Periodic minorants for the fluxonium potential 0.125φ² − 4 cos φ + 0.4 cos 2φ

A Josephson junction shunted by an inductor, at zero flux, has H = 4n² + V in units of its charging energy, with V = 0.125φ² − 4 cos φ + 0.4 cos 2φ. Here n = −i d/dφ, and φ runs over the whole line. Bound the two lowest levels, E₀ and E₁.

Bounds, including those on π² and E₁ − E₀, are rounded outwards (lower ones down, upper ones up). Gaps come from the printed numbers.

Replacing the cosines by −4.4 leaves an oscillator of frequency √2, so E₀ ≥ −3.70 and E₁ ≥ −2.28. To do better, take a whole number M, put z = cos(φ/M), and keep the first J of the positive terms in φ² = M²[2(1 − z) + (1/3)(1 − z)² + (4/45)(1 − z)³ + …], for |φ| ≤ πM. Neumann cuts at ±πM only lower the levels, so in each parity the lesser of the inner level and the least V outside is a lower bound. With M = 4, V > 15.2 outside, as π² > 9.8, and J = 1 gives V ≥ 51.2z⁸ − 102.4z⁶ + 32z⁴ + 19.2z² − 4z + 0.4 inside. The inner problem's lowest even and odd states ψ have the sign of a factor G, so μₜ = ∫zᵗGψ dφ are moments of a positive measure (Handy and Bessis). Write (H − E)Gh(z) = GR, with primes for d/dz. Then ∫GRψ dφ = 0 is their recursion.
For E₀, with G = 1 and μ₀ = 1:
  R = (0.25z² − 0.25)h″ + 0.25zh′ + (51.2z⁸ − 102.4z⁶ + 32z⁴ + 19.2z² − 4z + 0.4 − E)h
  51.2μₜ₊₈ − 102.4μₜ₊₆ + 32μₜ₊₄ + 19.2μₜ₊₂ − 4μₜ₊₁ + [0.05(5t² + 8) − E]μₜ − 0.25t(t − 1)μₜ₋₂ = 0
  μ₈ = (−2 + 5E + 20μ₁ − 96μ₂ − 160μ₄ + 512μ₆)/256
  μ₉ = (−13μ₁ + 20Eμ₁ + 80μ₂ − 384μ₃ − 640μ₅ + 2048μ₇)/1024
  μ₁₀ = (−3 + 20E + 80μ₁ − 398μ₂ + 10Eμ₂ + 40μ₃ − 832μ₄ + 1728μ₆)/512
At E = −1.4,
  h = z⁶ − 2z⁵ + z⁴ + 0.4z³ − 0.32z² − 0.13z + 0.0987
  h′ = 6z⁵ − 10z⁴ + 4z³ + 1.2z² − 0.64z − 0.13
  h″ = 30z⁴ − 40z³ + 12z² + 2.4z − 0.64
  R = 51.2z¹⁴ − 102.4z¹³ − 51.2z¹² + 225.28z¹¹ − 86.784z¹⁰ − 111.616z⁹ + 89.02144z⁸ − 16.288z⁷ + 17.65312z⁶ − 16.58z⁵ − 6.2856z⁴ + 10.404z³ − 1.48096z² − 1.2613z + 0.33766
R is positive for −1 < z < 1. As h > 0 too, the local energy E + R/h exceeds E, and E₀ > −1.4 (Barta).
For E₁, with G = sin(φ/8) and μ₀ = 1:
  R = (0.25z² − 0.25)h″ + (0.5z + 0.25)h′ + (51.2z⁸ − 102.4z⁶ + 32z⁴ + 19.2z² − 4z + 0.4625 − E)h
  51.2μₜ₊₈ − 102.4μₜ₊₆ + 32μₜ₊₄ + 19.2μₜ₊₂ − 4μₜ₊₁ + [0.0125(20t² + 20t + 37) − E]μₜ + 0.25tμₜ₋₁ − 0.25t(t − 1)μₜ₋₂ = 0
  μ₈ = (−37 + 80E + 320μ₁ − 1536μ₂ − 2560μ₄ + 8192μ₆)/4096
  μ₉ = (−20 − 77μ₁ + 80Eμ₁ + 320μ₂ − 1536μ₃ − 2560μ₅ + 8192μ₇)/4096
  μ₁₀ = (−34 + 160E + 600μ₁ − 3229μ₂ + 80Eμ₂ + 320μ₃ − 6656μ₄ + 13824μ₆)/4096
At E = 2,
  h = z⁸ − z⁶ + 0.8z⁵ + 0.9z⁴ − 0.8z³ − 0.53z² + 0.3z + 0.2
  h′ = 8z⁷ − 6z⁵ + 4z⁴ + 3.6z³ − 2.4z² − 1.06z + 0.3
  h″ = 56z⁶ − 30z⁴ + 16z³ + 10.8z² − 4.8z − 1.06
  R = 51.2z¹⁶ − 153.6z¹⁴ + 40.96z¹³ + 180.48z¹² − 122.88z¹¹ − 132.096z¹⁰ + 118.88z⁹ + 90.5745z⁸ − 34.96z⁷ − 46.3225z⁶ − 6.09z⁵ + 11.04025z⁴ + 3.61z³ − 0.640125z² − 0.17625z + 0.0325
R is positive for −1 < z < 1, with minimum 0.0036 at z ≈ −0.384. Also h > 0, so E₁ > 2.

The table has the best bounds found for other M and J too, each with an exactly checked h. Diagonalization guides the choice of M, E and the highest moment, and the times leave out the lower orders run first. The gap is from E₀'s lower bound to its best upper bound, which is given below, relative to E₁ − E₀ ≈ 4.15.

M | J | highest moment in either parity | E₀ ≥ | E₁ ≥ | gap | seconds
4 | 1 | 32 | −1.2682 | 2.34 | 4.5×10⁻⁴ | 0.9
4 | 2 | 32 | −1.266425 | 2.77 | 2.2×10⁻⁵ | 1
5 | 1 | 40 | −1.2675 | 2.57 | 2.8×10⁻⁴ | 2
5 | 3 | 40 | −1.2663372 | 2.8745 | 7.3×10⁻⁷ | 2
6 | 4 | 48 | −1.26633434 | 2.88301 | 3.7×10⁻⁸ | 5
7 | 8 | 64 | −1.266334202 | 2.88365931 | 3.6×10⁻⁹ | 14

For M = 5 and J = 3 the potential is (73728z¹⁰ − 184320z⁸ + 161280z⁶ − 23040z⁵ − 57600z⁴ + 28700z³ + 7875z² − 10500z + 2581)/360. Moments up to z¹², z¹⁶, z²⁰, z²⁴, z³² and z⁴⁰ give E₀ ≥ −2.17, −1.44, −1.283, −1.2723, −1.266354 and −1.2663372.

From above, a Gaussian of variance v, and φ times it, have the energies
  1/v + 0.125v − 4 exp(−0.5v) + 0.4 exp(−2v)
  3/v + 0.375v − 4(1 − v) exp(−0.5v) + 0.4(1 − 4v) exp(−2v)

oscillator states of each parity | v | E₀ ≤ | E₁ ≤
1 | 0.8 | −1.250 | 3.34
4 | 1.4 | −1.26613 | 3.05
12 | 0.8 | −1.266334145 | 2.8856
45 | 1 | −1.266334187 | 2.88365962

So the best bounds put the transition energy E₁ − E₀ in [4.149993497, 4.149993822].